Error bounds on the dipole moment μ_z of HMgBr

HMgBr is linear, in the order H–Mg–Br along z. It has Mg–H = 1.68 Å and Mg–Br = 2.36 Å. Ĥ is the Coulomb Hamiltonian of 10 electrons (38 more are frozen) in 9 orbitals: 10σ² 11σ² 12σ² 5π⁴ of Hartree–Fock (RHF) in cc-pVDZ, and the 4 virtual combinations closest to the ANO-RCC-MB space. Its rounded integrals define a finite-basis problem, not the continuum one. Energies are in mEh, with totals counted from E(RHF) = −2772.645 Eh. The Fock levels are 10σ −965 (88% on Br), 11σ −457 (67% on Br), 12σ −407 (46% on H), 5π −401 (96% on Br), 6π 78 (96% on Mg), 13σ 117 (74% on Mg) and 14σ 417 (63% on Mg). Percentages are uncertified weights of orbitals on atoms and, below, of vectors in excitations i → a of the RHF determinant (only the largest are listed).

ψ is the lowest of 1436 ¹A₁ states (in C₂v), and A is the dipole moment μ_z, Σqz over all charges q, about the centre of nuclear charge (in D). Operators are projected on these states. Atomic orbitals are the valence ANO-RCC-MB functions, projected on the active orbitals and Löwdin-orthogonalized. Enclose ⟨A⟩ in ψ from the means E, a and standard deviations σ, Δ of Ĥ, A in trial states φ: the normalized Møller–Plesset wavefunctions through a given order. A sharp floor under the second level may be used. Bounds are rounded outwards. Widths are taken from the printed bounds; other table entries, intermediate steps and diagnostics use unrounded values.

As an exception, ratios quoted in the text come from the printed numbers. Bounds on sin θ and the margin after ± are rounded up, and the worst-case cos θ down.

The one-electron matrix of A has the rounded eigenvalues −6, −3 (×2), −0.8, 4, 8.3 (×2), 12.3, 16.2, and the frozen electrons add −9.7. Filling the unrounded ones from either end with 5 pairs gives A₋ = −28 ≤ A ≤ A₊ = 89. Shell by shell, RHF gives −9.697 (frozen electrons) − 2×2.791 (10σ) + 2×1.567 (11σ) + 2×10.823 (12σ) − 4×2.800 (5π) ≈ −1.70. The determinant's Δ² = 2×3.33² (12σ → 13σ) + 4×1.64² (5π → 6π) + 2×1.40² (11σ → 13σ) + 2×1.03² (11σ → 14σ) + … ≈ 6.26², and its σ² = 142² is 19% 12σ² → 14σ², 13% 12σ² → 13σ 14σ and 13% 11σ 12σ → 13σ 14σ. The second ¹A₁ level (89% 5π → 6π), rounded down, is β = 237. A verified Cholesky factorization of Ĥ − β plus a rank-one term proves that only ψ lies below it (this step needs the whole matrix, and is not timed below).

Write ψ = φ cos θ + χ sin θ, with χ ⊥ φ. Any admixture of levels above β adds to the spread of φ's energy, so (Temple, Eckart) tan θ ≤ σ/(β − E), which for order 1 is 54.69/(237 + 19.1): at worst, sin θ = 0.2089 and cos θ = 0.9779. If B ⪰ 0 has mean b in φ, Cauchy–Schwarz gives ⟨B⟩ ≥ ⟨ψ|B|φ⟩²/b ≥ (b cos θ − Δ sin θ)²/b for a positive bracket (Weinhold). Here a = −1.7 and Δ = 5.946. For B = A + 28 the bracket is 26.3×0.9779 − 5.946×0.2089 = 24.5, so ⟨A⟩ ≥ −28 + 24.5²/26.3 ≈ −5.2. For B = 89 − A the bracket is 90.7×0.9779 − 5.946×0.2089 = 87.5, so ⟨A⟩ ≤ 89 − 87.5²/90.7 < 4.8. Without Δ, the bound a ± (A₊ − A₋) sin θ = −1.7 ± 24.5 is 4.9 times as wide.

The same steps for each trial state, with the milliseconds taken to find it, give:
φ | dimension | ms | E | σ | a | Δ | sin θ ≤ | lower | upper
RHF | 1 | <0.1 | 0.0 | 142 | −1.7 | 6.26 | 0.515 | −14 | 28
order 1 | 78 | 2 | −19.1 | 54.7 | −1.7 | 5.95 | 0.209 | −5.2 | 4.8
order 2 | 751 | 4 | −22.0 | 24.7 | −1.6 | 5.99 | 0.0950 | −3.0 | 0.4
order 3 | 1380 | 6 | −22.6 | 13.1 | −1.5 | 6.00 | 0.0503 | −2.3 | −0.7
order 4 | 1436 | 8 | −22.8 | 8.25 | −1.53 | 6.02 | 0.0318 | −1.94 | −1.05
order 6 | 1436 | 12 | −22.8 | 5.50 | −1.53 | 6.03 | 0.0212 | −1.80 | −1.23
order 8 | 1436 | 16 | −22.9 | 5.46 | −1.53 | 6.03 | 0.0211 | −1.80 | −1.23

Every interval contains the RHF value, −1.697, so the direction of the correlation shift is not decided. ⟨A⟩ is negative, as order 3 is the first to prove, so that the Br end is the negative one. The width at order 8 is 3.4 times 0.166, the distance from RHF's −1.697 to the uncertified true −1.531.

Diagonalization (uncertified) gives E₀ = −22.86 and ⟨A⟩ = −1.531, and locates the slack. For some of the trial states, the table compares the bound on sin θ that an exact E₀ would allow with the true value, and then shows what the error χ is made of and how much it changes ⟨A⟩:
φ | E − E₀ | Eckart's √((E − E₀)/(β − E₀)) | true sin θ | χ | unsigned cosine of χ and (A − a)φ | linear term, sin 2θ ⟨χ, Aφ⟩ | ⟨A⟩ − a
order 1 | 3.8 | 0.13 | 0.080 | 62% doubles | 0.14 | 0.13 | 0.13
order 2 | 0.82 | 0.057 | 0.039 | 60% doubles | 0.056 | 0.026 | 0.027
order 3 | 0.21 | 0.029 | 0.021 | 48% doubles | 0.046 | 0.011 | 0.012
order 4 | 0.064 | 0.016 | 0.011 | 50% doubles | 0.011 | −0.0014 | −0.0013
order 6 | 0.011 | 0.0065 | 0.0036 | 48% doubles | 0.030 | −0.0013 | −0.0012

At order 2, the bound on sin θ is 2.4 times the truth: it allows for an error only 260 above E₀, while the root-mean-square excitation is 629. For order 2, (A − a)φ is 95% singles and χ mainly doubles, and taking the two as parallel overstates the linear term 18-fold.

With order 8's sin θ ≤ 0.0211, other observables are bounded too:
observable | range | RHF | a | Δ | lower | upper
double occupancy of H, n↑n↓ in its atomic 1s orbital | [0, 1] | 0.35 | 0.277 | 0.448 | 0.258 | 0.297
valence population of H, the number of electrons in its atomic orbital | [0, 2] | 1.184 | 1.161 | 0.606 | 1.134 | 1.187

Varying Mg–Br, with new orbitals, order 8 gives:
Mg–Br | β − E | σ | sin θ ≤ | range | a | Δ | lower | upper
2.10 Å | 289 | 2.24 | 0.00775 | [−27, 81] | −0.48 | 5.64 | −0.58 | −0.39
2.36 Å | 260 | 5.46 | 0.0211 | [−28, 89] | −1.53 | 6.03 | −1.80 | −1.23
2.80 Å | 215 | 23.3 | 0.108 | [−31, 103] | −3.4 | 6.65 | −5.2 | −0.7
3.20 Å | 170 | 67.9 | 0.372 | [−33, 115] | −5 | 7.29 | −14 | 17
3.80 Å | 99 | 211 | 0.905 | [−37, 134] | −7 | 9.19 | A₋ | 116